Consistent marginals for the spin-½ XXZ bond-alternating chain with a staggered field along x

Each cell n ∈ ℤ has spins aₙ and bₙ of length ½ (ħ = 1), and

H = Σₙ [aˣₙbˣₙ + aʸₙbʸₙ + 0.5 aᶻₙbᶻₙ + 0.25 (bˣₙaˣₙ₊₁ + bʸₙaʸₙ₊₁) + 0.125 bᶻₙaᶻₙ₊₁ + 0.1 aˣₙ − 0.1 bˣₙ].

Bound the ground-state energy per cell, e, by requiring a cluster's density matrix to look translation invariant.

Gaps and percentages come from the printed, rounded numbers, unless stated otherwise.

On the consecutive sites a₁, b₁, a₂, b₂, a₃ (written a₁…a₃), sharing each term equally among its copies gives

K = (1/2) (aˣ₁bˣ₁ + aʸ₁bʸ₁ + aˣ₂bˣ₂ + aʸ₂bʸ₂) + (1/4) (aᶻ₁bᶻ₁ + aᶻ₂bᶻ₂) + (1/8) (bˣ₁aˣ₂ + bʸ₁aʸ₂ + bˣ₂aˣ₃ + bʸ₂aʸ₃) + (1/16) (bᶻ₁aᶻ₂ + bᶻ₂aᶻ₃) + (1/30) (aˣ₁ + aˣ₂ + aˣ₃) − (1/20) (bˣ₁ + bˣ₂),

whose translates add up to H. The lowest of the 32 levels of K is −0.669332. So e ≥ −0.66934 (bounds are verified and rounded outwards). Averaged over translations, the true state has the same reduced density matrix (marginal) on a₁b₁a₂ and a₂b₂a₃, and minimizing ⟨K⟩ under that condition raises the bound to −0.64981. To see what matters, each row below requires one more operator to have the same mean on all its copies in the cluster. Each was picked for its gain and simplicity, from up to 13 tried at that step. Any last rows that gained almost nothing are left out.

operator | copies' means in the previous optimal density matrix | e ≥ | part of the full gain so far
aˣₙ | −0.14, −0.20, −0.49 | −0.65250 | 86%
aˣₙbˣₙ + aʸₙbʸₙ | −0.482, −0.473 | −0.65010 | 99%

The multipliers of these conditions add terms that cancel between translates. Rounded, they give the certificate

K′ = 0.02 (aˣ₁bˣ₁ + aʸ₁bʸ₁) + 0.98 (aˣ₂bˣ₂ + aʸ₂bʸ₂) + 0.25 aᶻ₁bᶻ₁ + 0.25 aᶻ₂bᶻ₂ + 0.125 (bˣ₁aˣ₂ + bʸ₁aʸ₂) + 0.125 (bˣ₂aˣ₃ + bʸ₂aʸ₃) + 0.0625 bᶻ₁aᶻ₂ + 0.0625 bᶻ₂aᶻ₃ − 0.02 aˣ₁ + 0.14 aˣ₂ − 0.02 aˣ₃ − 0.05 bˣ₁ − 0.05 bˣ₂.

The lowest of the 32 levels of K′ is −0.650433. So e ≥ −0.65044. The last row's −0.65010 uses the multipliers before rounding, and the full −0.64981 uses all the conditions, in separate certificates.

On a₁…a₄, equal shares give −0.66372, and equal marginals on a₁…a₃ and a₂…a₄ give −0.649442.

operator | copies' means in the previous optimal density matrix | e ≥ | part of the full gain so far | lost if only this row is dropped (from unrounded values)
aˣₙ | −0.14, −0.16, −0.21, −0.49 | −0.65147 | 86% | 71%
aˣₙbˣₙ + aʸₙbʸₙ | −0.482, −0.480, −0.473 | −0.65022 | 95% | 6%
bˣₙaˣₙ₊₁ + bʸₙaʸₙ₊₁ | −0.082, −0.060, −0.086 | −0.64976 | 98% | 3%

Rounded, the multipliers of these conditions give

K″ = 0.01 (aˣ₁bˣ₁ + aʸ₁bʸ₁) + 0.5 (aˣ₂bˣ₂ + aʸ₂bʸ₂) + 0.49 (aˣ₃bˣ₃ + aʸ₃bʸ₃) + 0.17 aᶻ₁bᶻ₁ + 0.16 aᶻ₂bᶻ₂ + 0.17 aᶻ₃bᶻ₃ + 0.07 (bˣ₁aˣ₂ + bʸ₁aʸ₂) + 0.12 (bˣ₂aˣ₃ + bʸ₂aʸ₃) + 0.06 (bˣ₃aˣ₄ + bʸ₃aʸ₄) + 0.04 bᶻ₁aᶻ₂ + 0.045 bᶻ₂aᶻ₃ + 0.04 bᶻ₃aᶻ₄ − 0.01 aˣ₁ + 0.06 aˣ₂ + 0.06 aˣ₃ − 0.01 aˣ₄ − 0.03 bˣ₁ − 0.04 bˣ₂ − 0.03 bˣ₃.

The lowest of the 128 levels of K″ is −0.649845. So e ≥ −0.64985. The last row's −0.64976 uses the multipliers before rounding, and the full −0.649442 uses all the conditions, in separate certificates.

Matrix-product states of bond dimension χ give e ≤ −0.6470 (χ = 2), −0.649401 (χ = 4) and −0.649404 (χ = 8 to 32). The best product state found has −0.412500, so the correlation energy is about 0.236904. The table's three lower bounds impose no condition, equal means for the terms of H, and equal marginals. The gap from the third to −0.649404 is given relative to the correlation energy.

best cluster tried of each length | states | no condition | terms of H | marginals | gap | time
a₁b₁a₂ | 8 | −0.682 | −0.6555 | −0.6555 | 2.6% | 0.3 s
a₁…b₂ | 16 | −0.6553 | −0.6548 | −0.6548 | 2.3% | 0.01 s
a₁…a₃ | 32 | −0.66934 | −0.64982 | −0.64981 | 0.17% | 0.02 s
a₁…b₃ | 64 | −0.6525 | −0.64981 | −0.64980 | 0.17% | 0.05 s
a₁…a₄ | 128 | −0.66372 | −0.649448 | −0.649442 | 0.016% | 0.2 s
a₁…b₄ | 256 | −0.6516 | −0.649447 | −0.649442 | 0.016% | 3 s

Hence −0.649442 ≤ e ≤ −0.649404. The lower bound comes from the marginals on a₁…a₄, by a separate certificate that is not printed.

uncertified mean | optimum on 5 spins | on 8 | trial state
aˣₙbˣₙ + aʸₙbʸₙ | −0.479 | −0.480 | −0.480
aᶻₙbᶻₙ | −0.230 | −0.231 | −0.231
bˣₙaˣₙ₊₁ + bʸₙaʸₙ₊₁ | −0.075 | −0.071 | −0.070
bᶻₙaᶻₙ₊₁ | −0.013 | −0.012 | −0.012
aˣₙ | −0.175 | −0.176 | −0.176
bˣₙ | 0.175 | 0.176 | 0.176

The optimum has entropy 0.91 bits on a₁…a₃ but 0.95 on a₁b₁a₂, a drop that no translation-invariant state can have. On a₁…b₄ the drop is 0.072 bits.

With coefficient g on O = −aˣₙ + bˣₙ, equal marginals within a₁…a₄ and freshly optimized trial states with χ ≤ 16 give:

g | e ≥ | e ≤ | product state | gap | ⟨O⟩ at the optimum | in the trial state
−0.05 | −0.635807 | −0.635755 | −0.362500 | 0.019% | 0.188 | 0.188
−0.1 | −0.649442 | −0.649404 | −0.412500 | 0.016% | 0.352 | 0.353
−0.15 | −0.670475 | −0.670449 | −0.462500 | 0.013% | 0.483 | 0.484
−0.2 | −0.697266 | −0.697250 | −0.512500 | 0.0087% | 0.584 | 0.584
−0.3 | −0.762908 | −0.762901 | −0.612500 | 0.0047% | 0.717 | 0.717